Five neutrons in the 0i13/2 shell with an attraction in J = 10 pairs alone: bounds on the lowest I = 23/2 level

Five neutrons occupy one j = 13/2 orbit, a finite basis of 14 states. In MeV,
H = −n₁₀,
where n_J counts the pairs of angular momentum J = 0, 2, …, 12. The lowest level thus has as many J = 10 pairs as its quantum numbers permit. Bound E, the lowest of the six levels with total spin I = 23/2.

Bounds are rounded outwards (lower ones down, upper ones up), and the certificate's collected terms down. Gaps and percentages come from the printed numbers.

⟨H⟩ depends only on the mean n_J ≥ 0, so minimizing it under any conditions that every state obeys bounds E from below. There are 5·4/2 = 10 pairs, so E ≥ 10·(−1) = −10. Written as a sum over pairs, I² fixes X = 6 n₂ + 20 n₄ + 42 n₆ + 72 n₈ + 110 n₁₀ + 156 n₁₂ at I(I + 1) + 5·3·j(j + 1) = 575/4 + 2925/4 = 875. These sum rules give −7.955, at n₀ = 45/22 and n₁₀ = 175/22.

The square of the rank-k multipole operator (k = 2, …, 13) can't be negative. Recoupled into pairs, it is G_k = 5 + 2 Σ R_k(J) n_J ≥ 0, with R_k(J) = −14{13/2 13/2 J; 13/2 13/2 k} (a 6j symbol). With v particles unpaired (the seniority), the quasi-spin Casimir gives n₀ = (5 − v)(11 − v)/28. The levels divide into 1 with v = 3 and 5 with v = 5, so n₀ ≤ 4/7.

Of these 13 inequalities the minimum violates four. Each step imposes the violated one that raises the bound most. Bounds come from the unrounded minima.
1. G₃ = 5 − (48620 n₀ + 31603 n₂ + 2105 n₄ − 19994 n₆ − 16654 n₈ + 10725 n₁₀ + 17303 n₁₂)/24310 is −2.60 there. Imposing G₃ ≥ 0 gives E ≥ −7.681, at n₂ ≈ 1.16, n₄ ≈ 1.16 and n₁₀ ≈ 7.68. In its place, G₇ (which was −4.7) would give −7.848, n₀ ≤ 4/7 would give −7.870 and G₉ (which was −2.2) would give −7.913.
2. G₈ = 5 + (41990 n₀ − 17119 n₂ + 7885 n₄ − 3489 n₆ + 4401 n₈ − 14675 n₁₀ − 1703 n₁₂)/20995 is −0.88 there. Imposing G₈ ≥ 0 gives E ≥ −7.676, at n₀ ≈ 0.2507, n₂ ≈ 0.7687, n₄ ≈ 1.305 and n₁₀ ≈ 7.675.
3. G₇ = 5 − (1385670 n₀ − 330429 n₂ − 177745 n₄ + 409149 n₆ − 465201 n₈ + 488675 n₁₀ + 155727 n₁₂)/692835 is −0.21 there. Imposing G₇ ≥ 0 gives E ≥ −7.642, at n₀ ≈ 0.162, n₂ ≈ 0.678, n₄ ≈ 1.52 and n₁₀ ≈ 7.64.
Now all 13 hold, and G₃ is no longer tight. For a certificate, subtract the conditions with rounded multipliers, collect terms, and give all 10 pairs the lowest coefficient:
H ≥ H − 0.1228 G₈ − 0.1588 G₇ + 0.007947 (X − 875)
≥ −8.36163 + 0.07200 n₀ + 0.07207 n₂ + 0.07208 n₄ + 0.44795 n₆ + 0.43981 n₈ + 0.07201 n₁₀ + 1.28538 n₁₂
≥ −8.36163 + 10·0.07200 ≥ −7.642.
Leaving out one group at a time, the linear program falls to −7.798 without the odd-rank G_k and to −7.681 without the even-rank G_k, and can spare seniority.

Trial states in this sector bound E from above. The one of seniority 3, with n_J ≈ 0.57, 0.33, 0.70, 1.65, 2.08, 1.89, 2.77, gives E ≤ −1.887. One of greatest G₂, with n_J ≈ 0.21, 0.66, 1.55, 1.61, 0.98, 1.66, 3.33, gives E ≤ −1.663. The best I = 23/2 vector in 35 determinants (20 ms), with n_J ≈ 0.08, 0.96, 0.64, 1.30, 1.60, 3.44, 1.98, gives E ≤ −3.437. The best vector's excess of 4.205 MeV over −7.642 comes from the certificate's terms (multiplier times value in the unrounded state), led by 1.21338·1.98 for n₁₂ (57%), 0.36781·1.60 for n₈ (14%), 0.37595·1.30 for n₆ (12%), 0.1588·2.89 for G₇ (11%) and 0.1228·2.19 for G₈ (6%).

For O of the form a†a†a† (T1) or a†a†a (T2), the three-body terms of O†O + OO† ≥ 0 cancel, which leaves 34 matrix conditions on the n_J, of size ≤ 7. Step 3 violates 16, above all T2 at rank 11/2. That one implies −94 n₀ + 42 n₂ + 33 n₄ + 80 n₆ + 94 n₈ − 41 n₁₀ + 4 n₁₂ ≥ 0, where step 3 has −250, and this cut alone gives −6.143. With all 34, a minimum (uncertified) has n_J ≈ 0.06, 0.67, 1.13, 0.48, 1.42, 5.37, 0.87.
conditions | E ≥ | gap | time
sum rules | −7.955 | 400% | <1 ms
linear program | −7.642 | 372% | 1 ms
+ T1 | −7.483 | 358% | 20 ms
+ T2 | −5.367 | 171% | 40 ms
Gaps to the upper bound are shares of the 1.129 MeV of binding below −2.308, the mean energy of all states. So −5.367 ≤ E ≤ −3.437 MeV, with the lower bound from the T2 row, whose own certificate isn't printed.

Nearby spins have these numbers of levels, two lower bounds and upper bound.
I | levels | linear program | + T1, T2 | E ≤
15/2 | 8 | −6.829 | −5.707 | −4.610
17/2 | 8 | −7.009 | −5.635 | −3.676
19/2 | 7 | −7.210 | −5.554 | −3.878
21/2 | 8 | −7.432 | −5.465 | −4.715
23/2 | 6 | −7.642 | −5.367 | −3.437
25/2 | 6 | −7.706 | −5.260 | −4.083
27/2 | 5 | −7.581 | −5.144 | −3.417
29/2 | 5 | −7.447 | −5.019 | −4.291
A further trial vector, of unrestricted spin, puts the ground state at or below −4.720. Run on all 22 possible spins, listed or not, the linear program excludes none. Adding T1 and T2 leaves I ≤ 31/2, the least bound among the rest being −4.719 at I = 33/2.